13 particles with the inverse-cube repulsion 1/r³ in a periodic 2D cell

13 identical classical particles lie in a periodic cell of area 13, which is a 1 : √3 rectangle. They and their images interact by v(r) = 1/r³. Enclose e₀, the least value of the energy per particle e.

Bounds, including those on the frustration, are rounded outwards (lower ones down, upper ones up). Gaps come from the printed bounds.

The edges are 2.74, 4.745, and the wave exp(2πik·x) with indices (n₁ n₂) has k² = q/22.517, where q = 3n₁² + n₂². Take Ewald's split v = s + w with s = ∫ exp(−τr²) τ^(1/2) dτ/Γ(3/2) over τ > π, and let a hat denote the Fourier transform. Then e = b + ½ Σ s(r) + ½ Σ m ŵ(k). The first sum is over a particle's partners and images, averaged over particles, and the second over k ≠ 0, with m = |Σ exp(2πik·x)|²/169. The constant is b = [ŵ(0) − w(0)]/2 = 4.1888. Both sums are nonnegative, so e₀ ≥ 4.188.

A Bravais lattice fits if its reciprocal basis has integer indices with determinant ±13. The best found are:
basis | q | first three r (partners) | ½ Σ s | ½ Σ m ŵ | e, at most
(2 −3) (1 5) | 21, 28 | 0.966 (2), 1.115 (2), 1.173 (2) | 0.189 | 0.120 | 4.498
(1 4) (3 −1) | 19, 28 | 0.919 (2), 1.115 (2), 1.282 (2) | 0.239 | 0.145 | 4.573
(2 −1) (1 6) | 13, 39 | 0.76 (2), 1.316 (2), 1.52 (6) | 0.702 | 0.350 | 5.241
(1 3) (3 −4) | 12, 43 | 0.73 (2), 1.382 (2), 1.46 (2) | 0.882 | 0.421 | 5.50
None of 304 numerical descents beats the first.

Following Delsarte and Yudin, move a function g(x) = Σ g_k cos(2πk·x)/13 from the first sum to the second. Both stay nonnegative if g lies below s summed over images and g_k ≥ −ŵ(k), and the bound rises by [g₀ − g(0)]/2. Linear programs find g, and Taylor bounds on boxes prove the inequality. Gaps are relative to the 0.309 between b and the upper bound. Unused waves have g_k = 0, so their ½ Σ m ŵ is dropped, which is listed for the best trial on the same scale. The relaxed (dual) optimum can give an unused wave an impossible m ≤ −0.002, and the first with k² < 5.5 is named.
q up to | waves | lower bound | gap | dropped | violated | seconds
7 | 14 | 4.255 | 79% | 39% | m(0 3) = −0.56 | 0.1
13 | 26 | 4.329 | 55% | 39% | m(0 4) = −0.40 | 0.2
25 | 42 | 4.383 | 37% | 13% | m(3 3) = −0.22 | 0.3
49 | 90 | 4.457 | 13% | under 0.1% | m(1 7) = −0.24 | 0.3
75 | 130 | 4.462 | 12% | under 0.1% | m(3 7) = −0.014 | 0.5
112 | 212 | 4.463 | 11% | under 0.1% | – | 0.4
So 4.463 ≤ e₀ ≤ 4.498.

Some waves of the best certificate, with m averaged over those related by symmetry (uncertified; 0 means zero within the solvers' tolerance):
indices | number | q | k | ŵ | ŵ + g_k | m, relaxed | m, trial
(0 1) | 2 | 1 | 0.211 | 5.96 | 6.36 | 0 | 0
(1 0) | 2 | 3 | 0.365 | 3.08 | 3.28 | 0 | 0
(0 2) | 2 | 4 | 0.421 | 2.35 | 2.49 | 0 | 0
(1 3) | 4 | 12 | 0.730 | 0.417 | 0.277 | 0 | 0
(2 0) | 2 | 12 | 0.730 | 0.417 | 0.257 | 0 | 0
(2 1) | 4 | 13 | 0.760 | 0.344 | 0.191 | 0 | 0
(0 4) | 2 | 16 | 0.843 | 0.197 | 0.0903 | 0 | 0
(2 2) | 4 | 16 | 0.843 | 0.197 | 0.0607 | 0 | 0
(1 4) | 4 | 19 | 0.919 | 0.114 | 0 | 0.026 | 0
(2 3) | 4 | 21 | 0.966 | 0.0805 | 0 | 0.26 | 0.50
(0 5) | 2 | 25 | 1.054 | 0.0404 | 0 | 0.20 | 0
(3 0) | 2 | 27 | 1.095 | 0.0288 | 0 | 0.067 | 0
(1 5) | 4 | 28 | 1.115 | 0.0244 | 0 | 0.39 | 0.50
(2 4) | 4 | 28 | 1.115 | 0.0244 | 0 | 0.27 | 0
(3 1) | 4 | 28 | 1.115 | 0.0244 | 0 | 0.31 | 0
(3 2) | 4 | 31 | 1.173 | 0.0148 | 0 | 0.17 | 0.50
(0 6) | 2 | 36 | 1.264 | 0.00653 | 0.010 | 0 | 0
(3 3) | 4 | 36 | 1.264 | 0.00653 | 0.0073 | 0 | 0
(2 5) | 4 | 37 | 1.282 | 0.00556 | 0.017 | 0 | 0
(1 6) | 4 | 39 | 1.316 | 0.00403 | 0.021 | 0 | 0
Over all waves, and from unrounded values, the trial's ½ Σ (ŵ + g_k) m is under 1% of the gap, and its pairs' s − g is the rest.

The infinite triangular crystal has e = 4.4464. This cell provably frustrates it, by between 0.016 and 0.052 per particle.